Extinction rate of a population with dormancy

Each site of an infinite chain is empty (0) or holds a particle (active, A, or dormant, D). Strings of adjacent sites change as follows:
A → 0 at rate 1
A → D at rate 0.75
D → A at rate 1.5
A0 → AA and 0A → AA at rate 0.5 each
AD → AA and DA → AA at rate 0.75 each
Bound the gap α above the empty state: the supremum of the rates at which the mean particle number decays exponentially from every finite start.

Bounds are rounded outwards (lower ones down, upper ones up). The percentage width comes from the printed bounds.

Let [w] count the occurrences of a pattern w, with * for any site, and let a prime denote the expected rate of change. Empty sites can be eliminated, as in [A0] = [A] − [AA] − [AD]. Then
[A]′ = −0.75[A] + 1.5[D] − [AA] + 0.25[AD] + 0.25[DA]
[D]′ = 0.75[A] − 1.5[D] − 0.75[AD] − 0.75[DA]
[AA]′ = [A] − 4.5[AA] + 1.75[AD] + 1.75[DA] + [A*A] − [AAA] + 0.5[ADA]
[AD]′ = 0.75[AA] − 4[AD] + 1.5[DD] + 0.5[A*D] − 0.5[AAD] − 0.75[ADA] + 0.25[ADD]
[DA]′ = 0.75[AA] − 4[DA] + 1.5[DD] − 0.75[ADA] + 0.5[D*A] − 0.5[DAA] + 0.25[DDA]
[DD]′ = 0.75[AD] + 0.75[DA] − 3[DD] − 0.75[ADD] − 0.75[DDA]

Lower bounds. These equations need not close. It is enough to find a combination F, at least a multiple of the particle number, with F′ ≤ −γF in every finite configuration; then α ≥ γ.
- F = [A] + [D] has F′ = −[AA] − 0.5[AD] − 0.5[DA]. On the configurations A, D, AA, AD, DA, DD, −F′/F is 0, 0, 0.50, 0.25, 0.25, 0. In general −F′ = [AA] + 0.5[AD] + 0.5[DA] ≥ 0, which does not show decay.
- F = 84[A] + 100[D] − 33[AA] − 37[AD] − 37[DA] − 40[DD] = 50[A] + 60[D] + 34[0A] + 37[0D] + [AA] + 3[D0] has F′ = −21[A] − 24[D] + 9[AA] + 6.25[AD] + 6.25[DA] + 9[DD] − 33[A*A] − 18.5[A*D] + 33[AAA] + 18.5[AAD] + 39[ADA] + 20.75[ADD] − 18.5[D*A] + 18.5[DAA] + 20.75[DDA]. On the configurations A, D, AA, AD, DA, DD, −F′/F is 0.25, 0.24, 0.24, 0.26, 0.26, 0.24. In general −F′ − 0.23F = 0.2[A] + [D] + 1.48[0A] + 0.07[AA] + 0.2[DD] + 3.74[0DA] + 33[A0A] + 18.5[A0D] + 2.26[AD0] + 0.01[ADD] + 18.5[D0A] + 1.49[DDA] ≥ 0, so α ≥ 0.23.

Upper bounds. Ending the process once its particles span more than 2 sites only speeds the decay. The shapes A, D, AA, AD, DA, DD then have the generator G = [[−2.75,0.75,1,0,0,0], [1.5,−1.5,0,0,0,0], [2,0,−4.5,0.75,0.75,0], [0,1,2.25,−4.5,0,0.75], [0,1,2.25,0,−4.5,0.75], [0,0,0,1.5,1.5,−3]]. The vector f = (21, 34, 21, 27, 27, 33) has −Gf = (11.25, 19.5, 12, 15.5, 15.5, 18) ≤ 0.575f, so α ≤ 0.575. Widths 1, 2, 3, 5, 7 with f optimized give 0.894, 0.562, 0.409, 0.304, 0.276 (the last in 2 s).

An F with F′ ≥ −γF likewise gives α ≤ γ. Linear programs over the patterns up to each length, verified in integers, give:
length | α ≥ | α ≤ | seconds
1 | none | 0.750 | 0.2
2 | 0.244 | 0.397 | 0.2
3 | 0.261 | 0.317 | 0.3
4 | 0.263 | 0.289 | 0.7
5 | 0.264 | 0.277 | 8

So 0.264 ≤ α ≤ 0.276, a width of 4.3% of the upper bound. Of the lengths tried, 2 is the first to prove exponential extinction.